Frustrated O(2) quantum rotors on the kagome lattice

Each site of the infinite kagome lattice (corner-sharing triangles) has a unit vector n with 2 components, whose squared angular momentum L² has levels l². A site has 4 neighbours.
H = ½ Σ L_i² + ¼ Σ_⟨ij⟩ n_i·n_j.
Bound the ground-state energy per site, e.

Bounds are rounded outwards (lower ones down, upper ones up). Gaps come from the printed bounds.

Write the coupling as −½n·γn, where the matrix γ has −1/4 on bonds. Since (Σ n)² ≥ 0 on each triangle, −1 ≤ γ ≤ 1/2, and dropping L² gives e ≥ −1/4. Next give each bond the share |γ_ij| of its ends' kinetic energy. Its ground state is rotation invariant, and there it is |γ_ij| times the pendulum L² − cos θ, with cos θ = −n_i·n_j, which is tridiagonal on the zonal harmonics C_l, since cos θ C_l = ½(C_(l+1) + C_|l−1|). Its off-diagonal entries are negative, so putting any positive numbers in place of the C_l bounds it by the least ratio of a row's value to its C_l. Successive ratios C_l/C_(l−1) = 0.379, 0.115, 0.0564, 1, 1, … give at least −0.379. The shares add up to ½ per site, so e ≥ −0.190.

Completing a square gives L_i² ≥ div F_i − F_i² for any tangent field F_i. For a matrix B = b(γ), let F_i be the part of (Bn)_i tangent to the sphere, and s = n_i·(Bn)_i. Then L_i² ≥ B_ii − s + s² − (Bn)_i², and s² − s ≥ −1/4. What is left of H is a quadratic form in unit vectors, which its extreme eigenvalue bounds, so
e ≥ ½ tr b − 1/8 − ½ max(b² + γ),
with the trace taken per site and the maximum over −1 ≤ γ ≤ 1/2. Closed walks give tr γ² = 4/4² = 1/4, tr γ³ = −4/4³ = −1/16, tr γ⁴ = 28/4⁴, tr γ⁵ = −60/4⁵ and tr γ⁶ = 264/4⁶, while tr γ = 0.
b = 0.683 − 0.6γ has tr b = 0.683 and b² + γ = 0.466489 + 0.1804γ + 0.36γ² ≤ 0.6467, so e ≥ −0.107.
b = 0.753 − 0.724γ − 0.25γ² has tr b = 0.6905 and b² + γ = 0.567009 − 0.090344γ + 0.147676γ² + 0.362γ³ + 0.0625γ⁴ ≤ 0.608, so e ≥ −0.084.
b = 0.767 − 0.692γ − 0.359γ² − 0.163γ³ has tr b ≈ 0.68744 and b² + γ = 0.588289 − 0.061528γ − 0.071842γ² + 0.246814γ³ + 0.354473γ⁴ + 0.117034γ⁵ + 0.026569γ⁶ ≤ 0.5967, so e ≥ −0.080.
The spherical model's b = √(0.5848 − γ) has tr b ≥ 0.6813 by Gauss quadrature, so e ≥ −0.077.

From above, independent rotors with |ψ|² = exp(κ cos θ), about axes that sum to zero on each triangle, have ⟨cos θ⟩ = m(κ) = I₁(κ)/I₀(κ) and energy (1/8)κm − ¼m². No κ that was tried goes below 0. Let |ψ|² be the distribution of the directions of Gaussian vectors, each component with covariance R = (1/2 + 0.34 − γ)^(−1/2). Their correlation ρ ≤ −0.144 across bonds gives ⟨n_i·n_j⟩ = (π/4)ρ ₂F₁(½, ½; 2; ρ²) ≤ −0.113. The kinetic energy is ⅛ of the Fisher information under rotations, which forgetting the lengths can't raise. So it is at most ¼(R_ii (R⁻¹)_ii − 1) ≤ 0.0254, and e ≤ 0.0254 − 1/2 × 0.113 ≤ −0.031.

The table collects the lower bounds, by the degree of b. Gaps to −0.031 are relative to the best trial state's |e|, 0.031.
method | e ≥ | gap | seconds
single bonds | −0.190 | 513% | –
degree 1 | −0.107 | 245% | 0.006
degree 2 | −0.084 | 171% | 0.01
degree 3 | −0.080 | 158% | 0.01
degree 5 | −0.078 | 152% | 0.03
degree 8 | −0.077 | 148% | 0.07
square root | −0.077 | 148% | 0.09
So −0.077 ≤ e ≤ −0.031. Second-order perturbation theory gives −(2 × 1/16)/2 ≈ −0.063, which isn't excluded.

With the coupling scaled, and the better lower bound's gap relative to the size of the upper bound:
factor | e ≥ (bonds) | e ≥ (square root) | e ≤ | state | gap
1/8 | −0.00389 | −0.00184 | −0.00058 | Gaussian | 217%
1/4 | −0.01527 | −0.00686 | −0.00229 | Gaussian | 200%
1/2 | −0.0570 | −0.0241 | −0.0087 | Gaussian | 177%
2 | −0.536 | −0.219 | −0.104 | Gaussian | 111%
4 | −1.327 | −0.562 | −0.352 | product | 60%
16 | −6.63 | −3.02 | −2.64 | product | 14%